Two equal rooms joined by two doors

The hard box 0 < x < 12, 0 < y < 8 has a thin hard wall at x = 6, open for 0 < y < 4 and 5 < y < 7. Bound the lowest levels of the continuum −∇².

Bounds, including those on the lowest level's shift, are rounded outwards (lower ones down, upper ones up). Gaps and the shift come from the printed numbers.

Without the wall, the first levels are 13π²/576 = 0.2228 and 25π²/576 = 0.428368. With the doors shut, the first is 25π²/576 = 0.428368. At energy E, the mode sin qy with q = mπ/8 has κ = √(q² − E), and with unit value at the wall and zero at both ends, its slope drops there by D = 2κ coth 6κ.

Weinstein's method lowers the levels by relaxing ψ = 0 on the wall to the single condition ∫gψ dy = 0. Take g = 12 on (4, 4.25), 5 on (4.25, 4.75), 9 on (4.75, 5), 5 on (7, 7.25) and 1 on (7.25, 8), so that G = ∫g sin qy dy = [12 cos(4q) − 7 cos(17q/4) + 4 cos(19q/4) − 9 cos(5q) + 5 cos(7q) − 4 cos(29q/4) − cos(8q)]/q. At E = 0.334:

m | κ | D | G | G²/D ≤
1 | 0.4240i | −1.246 | 8.091 | −52.53
2 | 0.53184 | 1.0673 | −3.6755 | 12.66
3 | 1.0266 | 2.053 | −4.779 | 11.13
4 | 1.4606 | 2.921 | 2.886 | 2.86
5 | 1.8765 | 3.753 | 5.5714 | 8.28
6 | 2.284 | 4.568 | −6.586 | 9.50
7 | 2.6875 | 5.375 | −0.227 | 0.01
8 | 3.088 | 6.176 | 3.199 | 1.66
9 | 3.4867 | 6.973 | 0.615 | 0.06
10 | 3.884 | 7.768 | −2.843 | 1.05

The later terms add at most 4.76, for a total of at most −0.56. A negative total means that the constraint removes the one level below E, so λ₁ ≥ 0.334. From above, let ψ solve −∇²ψ = Eψ in each room. Across the doors it is piecewise linear, with 0 at the ends and 6 at 2, 5 at 3.5, 3 at 5.5, 3 at 6 and 2 at 6.5. Its transform is F = [11/3 sin(2q) + 28/3 sin(7q/2) − 10 sin(4q) − 6 sin(5q) + 6 sin(11q/2) + 2 sin(6q) + 2 sin(13q/2) − 4 sin(7q)]/q². At E = 0.345:

m | κ | D | F | F²D ≤
1 | 0.4368i | −1.523 | 14.181 | −306.2
2 | 0.5214 | 1.047 | 7.973 | 66.6
3 | 1.02123 | 2.0425 | 5.7491 | 67.6
4 | 1.457 | 2.914 | −2.339 | 16.0
5 | 1.8736 | 3.747 | −4.076 | 62.3
6 | 2.282 | 4.564 | 3.078 | 43.3
7 | 2.6854 | 5.371 | −0.163 | 0.2
8 | 3.086 | 6.172 | −1.351 | 11.3
9 | 3.485 | 6.970 | 0.074 | 0.1
10 | 3.883 | 7.766 | 0.407 | 1.3

The later terms add at most 32.2, for a total of at most −5.3. This has the sign of ∫|∇ψ|² − Eψ², so λ₁ ≤ 0.345. With several functions of each kind the sums become matrices, whose negative eigenvalues count the levels. The first row below starts afresh, with a constant g on each piece of wall and a single hat function in each door, and later rows subdivide these, most finely near the wall's tips. Levels that the first row already fixes to within 0.05% are left out.

functions g, ψ | λ₁ | λ₃ | λ₅ | λ₁'s gap/shift | time
2, 2 | 0.331 to 0.362 | 0.710 to 0.748 | 0.941 to 1.004 | 34% | 0.2 s
7, 8 | 0.3346 to 0.3412 | 0.7259 to 0.7355 | 0.952 to 0.967 | 7.2% | 0.1 s
14, 16 | 0.3365 to 0.3381 | 0.7277 to 0.7297 | 0.9568 to 0.9603 | 1.8% | 0.2 s
31, 33 | 0.33711 to 0.33727 | 0.7283 to 0.7286 | 0.9582 to 0.9586 | 0.18% | 0.4 s

The shift of λ₁ from the shut room is 0.09109 to 0.09126, and the table divides by the first. This shift is also the splitting from the lowest odd state, since that ignores the doors.